The best order of 7 unequal line charges in a linear harmonic trap

7 classical particles move on the x axis: 1 of kind A (charge q = 3, trap energy 1.5x²), 3 of kind B (charge q = 3, trap energy 1.5x² − 0.6x), 2 of kind C (charge q = 4, trap energy 2x² − 2x) and 1 of kind D (charge q = 4, trap energy 2x² − 0.8x). A pair at distance r adds −qq′ ln r. Find the order in the ground state, and enclose its energy E₀.

Bounds, including the cost of other orders, are rounded outwards (lower ones down, upper ones up), and the closest rival's energy down and its slack up. Percentages come from the printed bounds.

In a fixed order each pair energy is convex in x′ − x, so it lies above its tangent at trial positions, a constant force qq′/r. The particles then decouple. With G the net force on one from the others and the linear term, minimizing kx²/2 − Gx, where k = q, gives E ≥ E_trial − Σ (kx − G)²/(2k) for that whole order. Take ABBDBCC at −4.91, −3.2, −1.74, −0.17, 1.39, 3.06, 5.11. For each later particle, a row gives the distance, the pair energy and the force on that particle.
A₁ | 1.71, −4.82844, 5.2632 | 3.17, −10.38358, 2.8391 | 4.74, −18.67245, 2.5316 | 6.3, −16.56495, 1.4286 | 7.97, −24.90821, 1.5056 | 10.02, −27.655, 1.1976
B₂ | 1.46, −3.40593, 6.1644 | 3.03, −13.30275, 3.9604 | 4.59, −13.71492, 1.9608 | 6.26, −22.01016, 1.9169 | 8.31, −25.40952, 1.444
B₃ | 1.57, −5.41291, 7.6433 | 3.13, −10.2693, 2.8754 | 4.8, −18.82339, 2.5 | 6.85, −23.09098, 1.7518
D₄ | 1.56, −5.33623, 7.6923 | 3.23, −18.75971, 4.9536 | 5.28, −26.62282, 3.0303
B₅ | 1.67, −6.15388, 7.1856 | 3.72, −15.76468, 3.2258
C₆ | 2.05, −11.48544, 7.8049
particle | G | kx | slack
A₁ | −14.7657 | −14.73 | 0.00021
B₂ | −9.5833 | −9.6 | 4.6×10⁻⁵
B₃ | −5.167 | −5.22 | 0.00047
D₄ | −0.7409 | −0.68 | 0.00046
B₅ | 4.1457 | 4.17 | 9.8×10⁻⁵
C₆ | 12.2568 | 12.24 | 3.5×10⁻⁵
C₇ | 20.4544 | 20.44 | 2.6×10⁻⁵
The rows' pair energies sum to −103.01263 − 77.84328 − 57.59658 − 50.71876 − 21.91856 − 11.48544, and the trap adds 115.89690. The minimum for ABBDBCC is therefore in [−206.6797, −206.6783].

trial for ABBDBCC | lower | upper | gap/(Σ_pairs qq′)
equal spacing 1.7 from −5.2, matched to the equilibrium | −209.7 | −205.3 | 1.8%
equilibrium rounded to 0.1 | −206.86 | −206.64 | 0.089%
equilibrium rounded to 0.01 | −206.6797 | −206.6783 | 0.00057%
equilibrium rounded to 0.001 | −206.678650 | −206.678637 | 5.3×10⁻⁶%
Here Σ_pairs qq′ = 246.

The closest rival, ABBBDCC, taken at −4.92, −3.2, −1.75, −0.37, 1.18, 3.05, 5.11, has the unbalanced forces 0.041, −0.058, 0.029, −0.051, −0.003, 0.024, −0.022, so it can't go below its energy less its slack, −206.6315 − 0.0016 = −206.6331. Certifying all 420 orders at their equilibria, in interval arithmetic, took 0.6 s. The table has the lowest 14 and the highest two.
rank | order | spacings | E, at least
1 | ABBDBCC | 1.71, 1.46, 1.56, 1.56, 1.67, 2.05 | −206.678642
2 | ABBBDCC | 1.71, 1.45, 1.38, 1.55, 1.87, 2.06 | −206.6318
3 | ABDBBCC | 1.72, 1.66, 1.56, 1.37, 1.66, 2.05 | −206.6285
4 | ADBBBCC | 1.94, 1.63, 1.36, 1.37, 1.66, 2.05 | −206.469
5 | BABDBCC | 1.62, 1.49, 1.57, 1.56, 1.67, 2.05 | −205.68
6 | BABBDCC | 1.62, 1.48, 1.38, 1.55, 1.87, 2.06 | −205.64
7 | BADBBCC | 1.63, 1.69, 1.56, 1.37, 1.67, 2.05 | −205.63
8 | ABBDCBC | 1.72, 1.47, 1.57, 1.80, 1.58, 1.88 | −205.12
9 | ABDBCBC | 1.73, 1.66, 1.57, 1.60, 1.58, 1.88 | −205.09
10 | ADBBCBC | 1.94, 1.63, 1.38, 1.59, 1.58, 1.88 | −204.94
11 | DABBBCC | 1.76, 1.45, 1.36, 1.37, 1.66, 2.05 | −204.85
12 | BBADBCC | 1.65, 1.42, 1.59, 1.57, 1.68, 2.05 | −204.81
13 | BBABDCC | 1.65, 1.41, 1.40, 1.56, 1.87, 2.06 | −204.77
14 | ABBBCDC | 1.71, 1.46, 1.38, 1.59, 1.75, 2.11 | −204.46
419 | CCBBDBA | 1.98, 1.51, 1.32, 1.52, 1.61, 1.60 | −182.74
420 | CCBBBDA | 1.98, 1.50, 1.32, 1.33, 1.59, 1.80 | −182.59
The first equilibrium's energy is at most −206.678641. So −206.678642 ≤ E₀ ≤ −206.678641, and the ground state is ABBDBCC. Any other order costs at least 0.046 more, about 0.019% of Σ_pairs qq′.